A donor in a flat parabolic wire

The confinement has ω_x = 0.25. In effective atomic units and without spin, H = ½p² + 0.03125x² − 1/r. Enclose E, the second level with odd parity under x → −x and even parity under y → −y, in the 2D continuum.

Bounds, including intermediate ones, are rounded outwards (lower ones down, upper ones up), and each ε up to which W ≥ 0 is proved is rounded down. Gaps and percentages come from the printed numbers.

Expanded, H = H₀ − 1/r with H₀ = ½p² + 0.03125x². Its normal modes have Ω = 0.25 along x, with one quantum of 0.25 for the odd parity, and motion along y is free. So its spectrum in the sector starts at E₀ = 0.375.

Dropping the harmonic terms leaves the Coulomb level n = 5/2, so E ≥ −2/25. Giving 0.265p² to the attraction puts its level n = 5/2 at −0.08/0.53. Then H₀ − 0.265p² starts at 0.375·√0.47 ≥ 0.2570. Together, E ≥ 0.1060.

To prove E ≥ ε, show that H − ε has at most one negative eigenvalue. For a share t of the kinetic energy, write H − ε = [t(p² + λ²)/2 − 1/r] + W. The bracket is diagonal in the Sturmians, which are Coulomb functions with the common exponent λ and ⟨1/r⟩ = 1. Its entries are tλn − 1, with n = radial nodes + |m| + ½, so only the first few are negative. If W ≥ 0, then W ≥ WP(PWP)⁻¹PW for any projector P (Aronszajn), and with P on a few Sturmians that leaves a finite matrix. For one function φ, with w = ⟨s, Wφ⟩ on each Sturmian s, the determinant changes sign, so that one negative eigenvalue is lifted, if ⟨φ, Wφ⟩ + Σw²/(tλn − 1) < 0. Sturmians left out of a table have w = 0.

Take t = 0.32, λ = 1 and ε = 0.14. Then H₀ − 0.16p² starts at 0.375·√0.68 ≥ 0.30923. That is at least ε + tλ²/2 = 0.3, so W ≥ 0. For the single Sturmian φ with n, abs(m) = 5/2, 1,
  Wφ = [1.7/r − 0.64 + 0.03125x²]φ.
The table has each operator's element between s and φ at λ = 1. By scaling, w is their sum with the weights −0.64 and 0.03125, plus 1.7 for s = φ.
s (n, abs(m)) | overlap | x² | w | tλn − 1 | w²/(tλn − 1)
3/2, 1 | −√3/2 | −45√3/8 | 0.2498 | −0.52 | −0.1200
5/2, 1 | 5/2 | 225/8 | 0.9789 | −0.2 | −4.791
7/2, 1 | −√2 | −405√2/16 | −0.2136 | 0.12 | 0.3802
7/2, 3 | 0 | −35√30/16 | −0.3744 | 0.12 | 1.168
9/2, 1 | 0 | 63√30/16 | 0.6740 | 0.44 | 1.032
9/2, 3 | 0 | 13√210/16 | 0.3679 | 0.44 | 0.3076
11/2, 1 | 0 | −9√5/4 | −0.1572 | 0.76 | 0.03252
11/2, 3 | 0 | −√210/4 | −0.1132 | 0.76 | 0.01686
The last column and ⟨φ, Wφ⟩ = 0.9789 add up to −0.99 < 0. That lifts one of the two negative eigenvalues, so E ≥ 0.14.

Now P takes all Sturmians with n ≤ N. The upper bound is Rayleigh–Ritz's in the same shells, with its own λ, and both are checked in interval arithmetic.
N | functions | λ | t | lower | upper | gap/binding | seconds, given λ
5/2 | 2 | 0.85 | 0.34 | 0.181 | 0.58 | 3.3 | 0.009
7/2 | 4 | 0.7 | 0.39 | 0.197 | 0.37 | 1.4 | 0.01
11/2 | 9 | 1.2 | 0.154 | 0.234 | 0.284 | 0.41 | 0.01
15/2 | 16 | 1.2 | 0.142 | 0.2451 | 0.263 | 0.15 | 0.02
21/2 | 30 | 1 | 0.179 | 0.2497 | 0.2560 | 0.051 | 0.02
29/2 | 56 | 1.2 | 0.134 | 0.25184 | 0.25292 | 0.0088 | 0.02
41/2 | 110 | 1.5 | 0.093 | 0.252392 | 0.252472 | 6.5e-4 | 0.02
57/2 | 210 | 1.5 | 0.093 | 0.2524478 | 0.25244971 | 1.6e-5 | 0.06
81/2 | 420 | 1.5 | 0.093 | 0.252449314 | 0.252449326 | 9.8e-8 | 0.2
The binding energy obeys 0.122550674 ≤ E₀ − E ≤ 0.122550686, and relative gaps use its lower end. The earlier lower bounds fall short of the best upper one by 271% (free atom), 120% (shared kinetic energy) and 92% (one-function projection).

Keeping only the lowest angular momenta, at N = 57/2 and the same λ, with t searched afresh:
max abs(m) | its weight in ψ at N = 81/2 (uncertified) | lower | upper
1 | 0.2157 | 0.13 | 0.48
3 | 0.5059 | 0.222 | 0.328
5 | 0.1961 | 0.240 | 0.278
7 | 0.0589 | 0.2458 | 0.2615
9 | 0.0167 | 0.2492 | 0.2558

At N = 57/2 and λ = 1.5, a small t leaves more Sturmians with tλn < 1, and a large t makes W ≥ 0 fail sooner:
t | 1/(tλ) | W ≥ 0 is proved up to ε = | lower
0.009 | 74.1 | 0.3631 | none found
0.02 | 33.3 | 0.3487 | none found
0.05 | 13.3 | 0.3092 | 0.2524404
0.093 | 7.17 | 0.2525 | 0.2524478
0.18 | 3.70 | 0.1370 | 0.137

The best Ritz function's moments (uncertified) are ⟨1/r⟩ ≈ 0.205, ⟨x²⟩ ≈ 5.68 and ⟨y²⟩ ≈ 38.6.

Other levels, bounded the same way:
sector | level | lower | upper | level − E ≥ | ≤
even in x, even in y | 1 | −1.99420 | −1.99419 | −2.24665 | −2.24663
even in x, odd in y | 1 | −0.16685 | −0.16684 | −0.41930 | −0.41928
odd in x, odd in y | 1 | 0.18330 | 0.18331 | −0.06915 | −0.06913
odd in x, even in y | 1 | −0.07041 | −0.07040 | −0.32286 | −0.32284

Varying a factor on the confining frequencies:
factor | E₀ | binding at least | at most
0.3 | 0.1125 | 0.10563 | 0.10564
0.7 | 0.2625 | 0.11585 | 0.11587
1 | 0.375 | 0.12255 | 0.12256
1.4 | 0.525 | 0.12958 | 0.12959